Moment hierarchy for the spin-1 Heisenberg model on a six-coordinated trigonal net, J = (0.8, 0.2, 1)

Spins 1 sit on an infinite six-coordinated trigonal net. Its 3D cell has six sites (A1 to A6), and A2(0,1,0) is A2 shifted by (0,1,0) cells. Each cell's 18 bonds form three symmetry classes:
class 1, J₁ = 0.8: A1–A2, A1–A2(0,1,0), A3–A5, A3–A5(1,0,0), A4–A6, A4–A6(0,0,1) (making chains)
class 2, J₂ = 0.2: A1–A2(0,0,−1), A1–A2(−1,1,0), A3–A5(0,0,−1), A3–A5(1,−1,0), A4–A6(0,−1,0), A4–A6(1,0,1) (making chains)
class 3, J₃ = 1: A1–A4, A1–A5(1,1,−1), A2–A3, A2–A6(1,0,0), A3–A6(0,−1,1), A4–A5 (making chains)
H = Σ J Sᵢ·Sⱼ counts each bond once, with ħ = 1. Bound the ground-state energy per site, e.

Bounds and proved ranges are rounded outwards (lower ends down, upper ends up), and a tiny safety margin can shift even round values. Gaps and percentages come from the printed numbers.

Let c₁, c₂, c₃ be the means of ⟨S·S⟩ over each class. Then e = 0.8 c₁ + 0.2 c₂ + c₃. Squares give a first bound. Their four-spin terms cancel by S×S = iS, and an unbonded pair is given its extreme S·S.
Let S be A1's spin, and L₁ the sum over A2, A2(0,1,0), L₂ the sum over A2(0,0,−1), A2(−1,1,0) and L₃ the sum over A4, A5(1,1,−1). For U = −4.77 S − 0.78 L₁ − 0.18 L₂ − L₃ + iS×(0.78 L₁ + 0.18 L₂ + L₃) and V = 4.77 + S·(0.78 L₁ + 0.18 L₂ + L₃),
  0 ≤ U†·U + V² = 68.2587 + 20.4984 S·L₁ + 5.0544 S·L₂ + 25.62 S·L₃ + 1.8252 L₁² + 0.8424 L₁·L₂ + 4.68 L₁·L₃ + 0.0972 L₂² + 1.08 L₂·L₃ + 3L₃².
On average S·L₁ = 2c₁, S·L₂ = 2c₂, S·L₃ = 2c₃, L₁² ≤ 6, L₁·L₂ ≤ 4, L₁·L₃ ≤ 4, L₂² ≤ 6, L₂·L₃ ≤ 4 and L₃² ≤ 6, so 40.9968 c₁ + 10.1088 c₂ + 51.24 c₃ ≥ −124.2027.
Multiplying by 0.01951 gives e ≥ −2.4232 + R, with the remainder R = 0.00016 c₁ + 0.00278 c₂ + 0.00031 c₃ (rounded away from zero). Since c₁ ≥ −2, c₂ ≥ −2 and c₃ ≥ −2, R ≥ −0.0065. So e ≥ −2.4297.

Any state bounds e from above. These repeat a unit along the given cell vectors, perhaps with commuting or disjoint gates on top, so that interval arithmetic can evaluate them on the infinite lattice.
optimized unit | repeated by | e ≤
six unentangled spins | (1,0,0) (0,1,0) (0,0,1) | −1.5 + 10⁻⁶
six spins with 18 commuting gates exp(−iθSᶻSᶻ), one a bond, in local axes | (1,0,0) (0,1,0) (0,0,1) | −1.7145
two 9-site clusters | (1,0,0) (0,2,−1) (0,1,1) | −1.6290
two 9-site clusters joined by six 3-site gates | (1,0,1) (1,−1,−1) (0,1,−1) | −1.7042

The matrix ⟨P†Q⟩ over any list of operators is positive semidefinite in every state. A ground state averaged over symmetries keeps its energy, so entries can be equated under translations and 12 point operations, and many vanish or coincide by spin symmetries and time reversal. Optimizing over the remaining entries, or moments, is a semidefinite program, whose dual certificate is verified in interval arithmetic. The list is centred on A1, with 1 included, and reach is the sum of an operator's sites' distances from the centre, in bonds. For example, with A1, A2, A2(0,0,−1) as sites 0 to 2, the matrix's real part, summed over components, includes
P \ Q | S₀ | S₁ | S₂ | iS₀×S₁ | iS₀×S₂
S₀ | 2 | c₁ | c₂ | −c₁ | −c₂
S₁ | c₁ | 2 | ⟨S₁·S₂⟩ | c₁ | 0
S₂ | c₂ | ⟨S₁·S₂⟩ | 2 | 0 | c₂
iS₀×S₁ | −c₁ | c₁ | 0 | 4 − c₁ − ⟨(S₀·S₁)²⟩ | 2⟨S₁·S₂⟩ − Re⟨(S₀·S₁)(S₀·S₂)⟩
iS₀×S₂ | −c₂ | 0 | c₂ | 2⟨S₁·S₂⟩ − Re⟨(S₀·S₁)(S₀·S₂)⟩ | 4 − c₂ − ⟨(S₀·S₂)²⟩

rung | operators added (how many) | moments | e ≥ | relative gap to −1.7145 | uncertified c₁, c₂, c₃ | seconds
1 | Sᵢ to reach 1 (7) | 12 | −4.0001 | 133% | −2.00, −2.00, −2.00 | <0.1
2 | Sᵢ to reach 2 (37) | 96 | −3.0001 | 75% | −2.00, −2.00, −1.00 | <0.1
3 | Sᵢ·Sⱼ on bonds to reach 1 (6) | 108 | −3.0001 | 75% | −2.00, −2.00, −1.00 | <0.1
4 | Sᵢ×Sⱼ on bonds to reach 1 (6) | 108 | −1.9841 | 16% | −1.08, −0.79, −0.96 | <0.1
5 | rank-2 SᵢSⱼ on bonds to reach 1 (6) | 108 | −1.9841 | 16% | −1.08, −0.79, −0.96 | <0.1
6 | products of spins two steps apart to reach 2 (135) | 1074 | −1.9375 | 13% | −1.02, −0.67, −0.99 | 0.7
7 | three-spin products to reach 2 (60) | 1221 | −1.9367 | 13% | −1.02, −0.67, −0.98 | 1
8 | Sᵢ×Sⱼ on bonds to reach 4 (46); products of spins two steps apart to reach 3 (195) | 4055 | −1.8951 | 11% | −1.03, −0.68, −0.94 | 19
Rank 2 is the symmetric traceless part of the tensor product, and pairs two steps apart get all three products. Three-spin products live on connected triples, as Sᵢ(Sⱼ·Sₖ) and Sᵢ·(Sⱼ×Sₖ). The levels of a two-arm star require 2c₁ ≥ −3, but rungs 1, 2 and 3 have −4.00, −4.00 and −4.00. Rung 4 has −2.16.

Starting from rung 7's −1.9367, each group of operators is either dropped or extended by one shell, and the extensions' gains were used to choose rung 8:
operators | e ≥ if dropped | next reach (how many) | moments | e ≥ if extended
Sᵢ | −2.1273 | not run | – | –
Sᵢ·Sⱼ on bonds | −1.9477 | 3 (36) | 1858 | −1.9360
Sᵢ×Sⱼ on bonds | −2.0289 | 3 (36) | 2469 | −1.9058
rank-2 SᵢSⱼ on bonds | −1.9367 | 3 (36) | 3054 | −1.9367
products of spins two steps apart | −1.9839 | 3 (195) | 2153 | −1.9297
three-spin products | −1.9375 | not run | – | –
Dropping Sᵢ costs most, 0.1906 or 86% of that rung's gap. Of the extensions that were run, that of Sᵢ×Sⱼ on bonds gains most, 0.0309 or 14% of that rung's gap. Adding Sᵢ×Sⱼ on bonds gained 1.016 at first, but only 0.0922 of that is lost by dropping them now.

Rung 8 raises the −2.4297 worked out above to −1.8951, with a separate certificate that isn't printed. So −1.8951 ≤ e ≤ −1.7145, which is 0.2145 to 0.3951 below the unentangled state's −1.5. Minimizing and maximizing a mean under rung 7 and e ≤ −1.7145 bounds it too.
symmetry-averaged mean | rung 8, uncertified | best trial state | proved range
c₁ | −1.028 | −1.144 | −1.415 to −0.315
c₂ | −0.678 | −0.923 | −1.248 to 0.359
c₃ | −0.937 | −0.614 | −1.412 to −0.437
S·S on A1–A6 (2 steps) | 0.379 | not run | −0.174 to 0.582
S·S on A1–A3(0,0,−1) (2 steps) | 0.322 | not run | −0.419 to 0.613
S·S on A1–A4(0,1,0) (3 steps) | −0.400 | not run | −0.899 to 0.928
S·S on A1–A4(1,0,0) (3 steps) | −0.369 | not run | not run

At other values of J₂, rung 7 and a state with commuting gates, its repeating unit and angles chosen afresh for each row, give these bounds, beside the rung's uncertified means:
J₂ | e ≥ | e ≤ | relative gap | c₁ | c₂ | c₃ | S·S on A1–A6
−0.4 | −1.9655 | −1.6910 | 16% | −0.92 | 0.63 | −0.98 | 0.06
−0.2 | −1.8584 | −1.5171 | 22% | −0.87 | 0.40 | −1.08 | 0.14
0 | −1.8355 | −1.5387 | 19% | −0.93 | −0.27 | −1.10 | 0.30
0.4 | −2.0961 | −1.9067 | 9.9% | −1.10 | −0.90 | −0.85 | 0.45
0.6 | −2.2899 | −2.1115 | 8.4% | −1.12 | −1.03 | −0.78 | 0.46
1 | −2.7307 | −2.5477 | 7.2% | −1.09 | −1.16 | −0.70 | 0.46